A sum of squares for the XY model on a tetrahedron

Each site has a spin ½ with Pauli matrices X, Y, Z, and a string is a product of these. Enclose the lowest eigenvalue E₀ of
  (a) H = −X₁X₂ − X₁X₃ − X₁X₄ − X₂X₃ − X₂X₄ − X₃X₄ − 3Y₁Y₂ − 3Y₁Y₃ − 3Y₁Y₄ − 3Y₂Y₃ − 3Y₂Y₄ − 3Y₃Y₄
  (b) H = −2X₁X₂ − 2X₁X₃ − 2X₁X₄ − 2X₂X₃ − 2X₂X₄ − 2X₃X₄ + Y₁Y₂ + Y₁Y₃ + Y₁Y₄ + Y₂Y₃ + Y₂Y₄ + Y₃Y₄
  (c) H = X₁X₂ + X₁X₃ + X₁X₄ + X₂X₃ + X₂X₄ + X₃X₄ + 2Y₁Y₂ + 2Y₁Y₃ + 2Y₁Y₄ + 2Y₂Y₃ + 2Y₂Y₄ + 2Y₃Y₄

Bounds are rounded outwards (lower ones down, upper ones up). Percentages come from the rounded numbers as printed.

(a) Giving each term its own lowest eigenvalue, E₀ ≥ −24. The aim is to write the energy as a constant plus squares A†A, whose means cannot be negative. H is unchanged by the site permutations (1 2 3 4) and (1 2). Average the ground state over the group that these generate, and write ≃ between operators that then have equal means. Then H ≃ −6X₁X₂ − 18Y₁Y₂. In A†A, two strings with real coefficients leave a cross term only if they commute, and a relative factor i reverses that. Take
  A₁ = 5 − X₁X₂ − X₁X₃ − 5Y₁Y₄
    A₁² = 52 − 10X₁X₂ − 10X₁X₃ − 50Y₁Y₄ + 2X₂X₃ ≃ 52 − 18X₁X₂ − 50Y₁Y₂
Let W = A₁², and compare it with the energy term by term:
operator | coefficient in W | in 3H
X₁X₂ | −18 | −18
Y₁Y₂ | −50 | −54
1 | 52 | 0
So 3H ≃ W − 52 − 4Y₁Y₂. As ⟨W⟩ ≥ 0 and no string's mean exceeds 1 in size, E₀ ≥ (−52 − 4)/3 = −56/3 ≥ −18.6667.

For an upper bound, take these blocks side by side (unnormalized, with Z = 1 on ↑):
  |↑⟩ − i|↓⟩ on site 1, with ⟨X₁⟩ = 0, ⟨Y₁⟩ = −1
  4i|↑↑↑⟩ + 5|↑↑↓⟩ + 5|↑↓↑⟩ − 5i|↑↓↓⟩ + 5|↓↑↑⟩ − 5i|↓↑↓⟩ − 5i|↓↓↑⟩ − 4|↓↓↓⟩ on sites 2, 3 and 4, with ⟨X₂⟩ = ⟨X₃⟩ = ⟨X₄⟩ = 0, ⟨Y₂⟩ = ⟨Y₃⟩ = ⟨Y₄⟩ = −90/91, ⟨X₂X₃⟩ = ⟨X₂X₄⟩ = ⟨X₃X₄⟩ = 10/91, ⟨Y₂Y₃⟩ = ⟨Y₂Y₄⟩ = ⟨Y₃Y₄⟩ = 90/91
A term's mean is the product of its parts' means in the blocks. This gives ⟨H⟩ = −10/91 − 10/91 − 10/91 − 3·(−1)·(−90/91) − 3·(−1)·(−90/91) − 3·(−1)·(−90/91) − 3·(90/91) − 3·(90/91) − 3·(90/91) = −1650/91 ≤ −18.1318.

Hence −18.6667 ≤ E₀ ≤ −18.1318, a gap of 3.0% of the trial energy's depth below the spectrum's mean (at 0). Numerically (uncertified) E₀ ≈ −18.5830, so the upper bound has 84% of the slack.

(b) Term by term, E₀ ≥ −18. Average as before. Then H ≃ −12X₁X₂ + 6Y₁Y₂. Take
  A₁ = 4X₂X₄ − 4X₃X₄ − iY₂X₃Z₄ + Z₃Z₄
    A₁†A₁ = 34 − 32X₂X₃ + 8Y₂Y₄ + 8Y₃Y₄ + 2Y₂Y₃ ≃ 34 − 32X₁X₂ + 18Y₁Y₂
Let W = A₁†A₁:
operator | in W | in 3H
X₁X₂ | −32 | −36
Y₁Y₂ | 18 | 18
1 | 34 | 0
So 3H ≃ W − 34 − 4X₁X₂. Thus E₀ ≥ (−34 − 4)/3 = −38/3 ≥ −12.6667.

For an upper bound, take these blocks side by side:
  |↑⟩ + |↓⟩ on site 1, with ⟨X₁⟩ = 1, ⟨Y₁⟩ = 0
  5|↑↑↑⟩ + 4|↑↑↓⟩ + 4|↑↓↑⟩ + 4|↑↓↓⟩ + 4|↓↑↑⟩ + 4|↓↑↓⟩ + 4|↓↓↑⟩ + 5|↓↓↓⟩ on sites 2, 3 and 4, with ⟨X₂⟩ = ⟨X₃⟩ = ⟨X₄⟩ = ⟨X₂X₃⟩ = ⟨X₂X₄⟩ = ⟨X₃X₄⟩ = 72/73, ⟨Y₂⟩ = ⟨Y₃⟩ = ⟨Y₄⟩ = 0, ⟨Y₂Y₃⟩ = ⟨Y₂Y₄⟩ = ⟨Y₃Y₄⟩ = −8/73
This gives ⟨H⟩ = −2·(72/73) − 2·(72/73) − 2·(72/73) − 2·(72/73) − 2·(72/73) − 2·(72/73) − 8/73 − 8/73 − 8/73 = −888/73 ≤ −12.1643.

Hence −12.6667 ≤ E₀ ≤ −12.1643, a gap of 4.1% of the trial energy's depth below the spectrum's mean (at 0). Numerically E₀ ≈ −12.5830, so the upper bound has 83% of the slack.

(c) Term by term, E₀ ≥ −18. Average as before. Then H ≃ 6X₁X₂ + 12Y₁Y₂. Take
  A₁ = 3X₁ + 2X₂ + 6X₃ + 9X₄ + iZ₁Y₂ + 4iY₁Z₃ + iY₂Z₃ − 2iZ₂Y₃ + 7iY₁Z₄ + 4iY₂Z₄ + 4iY₃Z₄ − 3iZ₂Y₄
    A₁†A₁ = 242 + 12X₁X₂ + 36X₁X₃ + 54X₁X₄ + 70Y₁Y₂ − 22Z₁Z₃ − 34Z₁Z₄ + 20X₂X₃ + 12X₂X₄ − 4Z₁Z₂ + 20Z₂Z₃ + 36Y₂Y₃ + 22Z₂Z₄ + 60Y₂Y₄ + 108X₃X₄ + 104Y₁Y₃ + 16Z₃Z₄ + 126Y₁Y₄ + 84Y₃Y₄ + 8Z₁Y₂Y₃Z₄ + 46Y₁Y₂Z₃Z₄ − 24Y₁Z₂Z₃Y₄ − 28Y₁Z₂Y₃Z₄ ≃ 242 + 242X₁X₂ + 480Y₁Y₂ − 2Z₁Z₂ + 2Y₁Y₂Z₃Z₄
Let W = A₁†A₁:
operator | in W | in 40H
X₁X₂ | 242 | 240
Y₁Y₂ | 480 | 480
Z₁Z₂ | −2 | 0
Y₁Y₂Z₃Z₄ | 2 | 0
1 | 242 | 0
So 40H ≃ W − 242 − 2X₁X₂ + 2Z₁Z₂ − 2Y₁Y₂Z₃Z₄. Thus E₀ ≥ (−242 − 2 − 2 − 2)/40 = −31/5 = −6.2.

For an upper bound, take these blocks side by side:
  |↑↓⟩ − |↓↑⟩ on sites 1 and 3, with ⟨X₁⟩ = ⟨Y₁⟩ = ⟨X₃⟩ = ⟨Y₃⟩ = 0, ⟨X₁X₃⟩ = ⟨Y₁Y₃⟩ = −1
  |↑↓⟩ − |↓↑⟩ on sites 2 and 4, with ⟨X₂⟩ = ⟨Y₂⟩ = ⟨X₄⟩ = ⟨Y₄⟩ = 0, ⟨X₂X₄⟩ = ⟨Y₂Y₄⟩ = −1
This gives ⟨H⟩ = −1 − 1 + 2·(−1) + 2·(−1) = −6.

Hence −6.2 ≤ E₀ ≤ −6, a gap of 3.3% of the trial energy's depth below the spectrum's mean (at 0). Numerically E₀ ≈ −6.0000, so the lower bound has all of the slack.